Rotating before bounding: eight Majorana fermions with eight couplings

The γᵢ are Hermitian, with γᵢγⱼ + γⱼγᵢ = 2δᵢⱼ, and act on 16 states, of both fermion parities. A string is a Hermitian product such as iγ₁γ₂, and squares to 1. Enclose the lowest eigenvalue E₀ of
  (a) H = −2iγ₁γ₃ + 2iγ₃γ₄ − 2iγ₄γ₅ − 2iγ₅γ₈ + γ₁γ₂γ₃γ₄ + 2γ₁γ₂γ₆γ₈ + γ₂γ₄γ₇γ₈ + 2γ₄γ₆γ₇γ₈
  (b) H = 2iγ₁γ₃ − iγ₃γ₄ − 2iγ₄γ₅ − 2iγ₅γ₈ + γ₁γ₂γ₃γ₄ + 2γ₁γ₂γ₆γ₈ + 2γ₂γ₄γ₇γ₈ + 2γ₄γ₆γ₇γ₈

Bounds, including intermediate ones, are rounded outwards (lower ones down, upper ones up). Percentages come from the rounded numbers as printed.

(a) A sum Σ aP of mutually anticommuting strings squares to Σ a², so it is at least −√(Σ a²). Splitting the terms into such groups,
  2iγ₃γ₄ − 2iγ₄γ₅ + γ₂γ₄γ₇γ₈ + 2γ₄γ₆γ₇γ₈ ≥ −√(4 + 4 + 1 + 4) = −√13
  −2iγ₅γ₈ + 2γ₁γ₂γ₆γ₈ ≥ −√(4 + 4) = −2√2
  −2iγ₁γ₃ + γ₁γ₂γ₃γ₄ ≥ −3 (term by term)
and E₀ ≥ −3 − 2√2 − √13 ≥ −9.4340.

A unitary U = exp(iθG/2) keeps the spectrum but changes this bound, so G and θ can be chosen to improve it. A string P that anticommutes with G becomes U†PU = cP + i·sPG, where c = cos θ and s = sin θ. G = iγ₁γ₄ with c = 0.6, s = 0.8 sends
  −2iγ₁γ₃ → −(6i/5)γ₁γ₃ − (8i/5)γ₃γ₄, 2iγ₃γ₄ → (6i/5)γ₃γ₄ − (8i/5)γ₁γ₃, −2iγ₄γ₅ → −(6i/5)γ₄γ₅ − (8i/5)γ₁γ₅, 2γ₁γ₂γ₆γ₈ → 1.2γ₁γ₂γ₆γ₈ + 1.6γ₂γ₄γ₆γ₈, γ₂γ₄γ₇γ₈ → 0.6γ₂γ₄γ₇γ₈ − 0.8γ₁γ₂γ₇γ₈, 2γ₄γ₆γ₇γ₈ → 1.2γ₄γ₆γ₇γ₈ + 1.6γ₁γ₆γ₇γ₈
and gives H′ = −(14i/5)γ₁γ₃ − (2i/5)γ₃γ₄ − (6i/5)γ₄γ₅ − (8i/5)γ₁γ₅ − 2iγ₅γ₈ + γ₁γ₂γ₃γ₄ + 1.2γ₁γ₂γ₆γ₈ + 1.6γ₂γ₄γ₆γ₈ + 0.6γ₂γ₄γ₇γ₈ − 0.8γ₁γ₂γ₇γ₈ + 1.2γ₄γ₆γ₇γ₈ + 1.6γ₁γ₆γ₇γ₈.
G = γ₂γ₃γ₇γ₈ with c = 0.96, s = −0.28 sends
  −(14i/5)γ₁γ₃ → −(336i/125)γ₁γ₃ + 0.784γ₁γ₂γ₇γ₈, −(2i/5)γ₃γ₄ → −(48i/125)γ₃γ₄ + 0.112γ₂γ₄γ₇γ₈, −2iγ₅γ₈ → −(48i/25)γ₅γ₈ + 0.56γ₂γ₃γ₅γ₇, 0.6γ₂γ₄γ₇γ₈ → 0.576γ₂γ₄γ₇γ₈ + (21i/125)γ₃γ₄, −0.8γ₁γ₂γ₇γ₈ → −0.768γ₁γ₂γ₇γ₈ − (28i/125)γ₁γ₃
and gives H″ = −(364i/125)γ₁γ₃ + 0.016γ₁γ₂γ₇γ₈ − (27i/125)γ₃γ₄ + 0.688γ₂γ₄γ₇γ₈ − (6i/5)γ₄γ₅ − (8i/5)γ₁γ₅ − (48i/25)γ₅γ₈ + 0.56γ₂γ₃γ₅γ₇ + γ₁γ₂γ₃γ₄ + 1.2γ₁γ₂γ₆γ₈ + 1.6γ₂γ₄γ₆γ₈ + 1.2γ₄γ₆γ₇γ₈ + 1.6γ₁γ₆γ₇γ₈.

Grouping again,
  −(364i/125)γ₁γ₃ − (8i/5)γ₁γ₅ + 0.56γ₂γ₃γ₅γ₇ + 1.2γ₁γ₂γ₆γ₈ + 1.6γ₁γ₆γ₇γ₈ ≥ −3.919
  −(27i/125)γ₃γ₄ ≥ −0.216
  γ₁γ₂γ₃γ₄ ≥ −1
  −(6i/5)γ₄γ₅ − (48i/25)γ₅γ₈ + 1.6γ₂γ₄γ₆γ₈ + 0.688γ₂γ₄γ₇γ₈ + 1.2γ₄γ₆γ₇γ₈ ≥ −3.099
  0.016γ₁γ₂γ₇γ₈ ≥ −0.016
so E₀ ≥ −8.25.

For an upper bound, use the original H and start from the uniform mixture with iγ₁γ₂ = iγ₃γ₄ = −1, iγ₅γ₈ = 1. Apply U in turn for
  G = iγ₁γ₄, c₁ = 21/29, s₁ = −20/29
  G = γ₁γ₂γ₅γ₆, c₂ = 15/17, s₂ = −8/17
  G = γ₁γ₂γ₃γ₅, c₃ = 12/13, s₃ = 5/13
  G = iγ₁γ₂γ₃γ₆γ₇γ₈, c₄ = 12/13, s₄ = 5/13
Only products of the fixed strings have nonzero means in the starting state, so ⟨iγ₁γ₃⟩ = −s₁c₂ = 300/493, ⟨iγ₃γ₄⟩ = −c₁c₃c₄ = −3024/4901, ⟨iγ₄γ₅⟩ = s₃ = 5/13, ⟨iγ₅γ₈⟩ = c₂c₃c₄ = 2160/2873, ⟨γ₁γ₂γ₃γ₄⟩ = −c₃c₄ = −144/169, ⟨γ₁γ₂γ₆γ₈⟩ = s₂ = −8/17, ⟨γ₂γ₄γ₇γ₈⟩ = 0, ⟨γ₄γ₆γ₇γ₈⟩ = −c₃s₄ = −60/169. This gives ⟨H⟩ = −2·(300/493) + 2·(−3024/4901) − 2·(5/13) − 2·(2160/2873) − 144/169 + 2·(−8/17) + 2·(−60/169) ≤ −7.2272.

Hence −8.25 ≤ E₀ ≤ −7.2272, a gap of 14% of the trial energy's depth below the spectrum's mean (at 0). Numerically (uncertified) E₀ ≈ −7.5835, so the lower bound has 65% of the slack.

(b) Grouping the terms,
  2iγ₁γ₃ + 2γ₁γ₂γ₆γ₈ ≥ −√(4 + 4) = −2√2
  −2iγ₄γ₅ − 2iγ₅γ₈ + 2γ₂γ₄γ₇γ₈ + 2γ₄γ₆γ₇γ₈ ≥ −√(4 + 4 + 4 + 4) = −4
  −iγ₃γ₄ + γ₁γ₂γ₃γ₄ ≥ −2 (term by term)
and E₀ ≥ −6 − 2√2 ≥ −8.8285.

G = γ₁γ₂γ₅γ₆ with c = 0.6, s = 0.8 sends
  2iγ₁γ₃ → (6i/5)γ₁γ₃ − 1.6γ₂γ₃γ₅γ₆, −2iγ₄γ₅ → −(6i/5)γ₄γ₅ + 1.6γ₁γ₂γ₄γ₆, −2iγ₅γ₈ → −(6i/5)γ₅γ₈ + 1.6γ₁γ₂γ₆γ₈, 2γ₁γ₂γ₆γ₈ → 1.2γ₁γ₂γ₆γ₈ + (8i/5)γ₅γ₈, 2γ₂γ₄γ₇γ₈ → 1.2γ₂γ₄γ₇γ₈ − (8i/5)γ₁γ₄γ₅γ₆γ₇γ₈, 2γ₄γ₆γ₇γ₈ → 1.2γ₄γ₆γ₇γ₈ − (8i/5)γ₁γ₂γ₄γ₅γ₇γ₈
and gives H′ = (6i/5)γ₁γ₃ − 1.6γ₂γ₃γ₅γ₆ − iγ₃γ₄ − (6i/5)γ₄γ₅ + 1.6γ₁γ₂γ₄γ₆ + (2i/5)γ₅γ₈ + 2.8γ₁γ₂γ₆γ₈ + γ₁γ₂γ₃γ₄ + 1.2γ₂γ₄γ₇γ₈ − (8i/5)γ₁γ₄γ₅γ₆γ₇γ₈ + 1.2γ₄γ₆γ₇γ₈ − (8i/5)γ₁γ₂γ₄γ₅γ₇γ₈.

Grouping again,
  (6i/5)γ₁γ₃ + 1.6γ₁γ₂γ₄γ₆ + 2.8γ₁γ₂γ₆γ₈ − (8i/5)γ₁γ₂γ₄γ₅γ₇γ₈ − (8i/5)γ₁γ₄γ₅γ₆γ₇γ₈ ≥ −4.119
  −iγ₃γ₄ − (6i/5)γ₄γ₅ − 1.6γ₂γ₃γ₅γ₆ + 1.2γ₂γ₄γ₇γ₈ + 1.2γ₄γ₆γ₇γ₈ ≥ −2.808
  γ₁γ₂γ₃γ₄ ≥ −1
  (2i/5)γ₅γ₈ ≥ −0.4
so E₀ ≥ −8.327.

For an upper bound, use the original H and start from the uniform mixture with iγ₁γ₃ = −1, iγ₂γ₄ = iγ₇γ₈ = 1. Apply U in turn for
  G = γ₂γ₄γ₅γ₇, c₁ = 21/29, s₁ = 20/29
  G = γ₂γ₃γ₆γ₈, c₂ = 15/17, s₂ = −8/17
  G = γ₁γ₂γ₃γ₅, c₃ = 15/17, s₃ = 8/17
  G = iγ₁γ₂γ₃γ₆γ₇γ₈, c₄ = 15/17, s₄ = 8/17
Then ⟨iγ₁γ₃⟩ = −c₂ = −15/17, ⟨iγ₃γ₄⟩ = 0, ⟨iγ₄γ₅⟩ = s₃ = 8/17, ⟨iγ₅γ₈⟩ = s₁c₂c₃c₄ = 67500/142477, ⟨γ₁γ₂γ₃γ₄⟩ = −c₃c₄ = −225/289, ⟨γ₁γ₂γ₆γ₈⟩ = s₂ = −8/17, ⟨γ₂γ₄γ₇γ₈⟩ = −c₁c₃c₄ = −4725/8381, ⟨γ₄γ₆γ₇γ₈⟩ = −c₃s₄ = −120/289. This gives ⟨H⟩ = 2·(−15/17) − 2·(8/17) − 2·(67500/142477) − 225/289 + 2·(−8/17) + 2·(−4725/8381) + 2·(−120/289) ≤ −7.3311.

Hence −8.327 ≤ E₀ ≤ −7.3311, a gap of 14% of the trial energy's depth below the spectrum's mean (at 0). Numerically E₀ ≈ −7.5912, so the lower bound has 74% of the slack.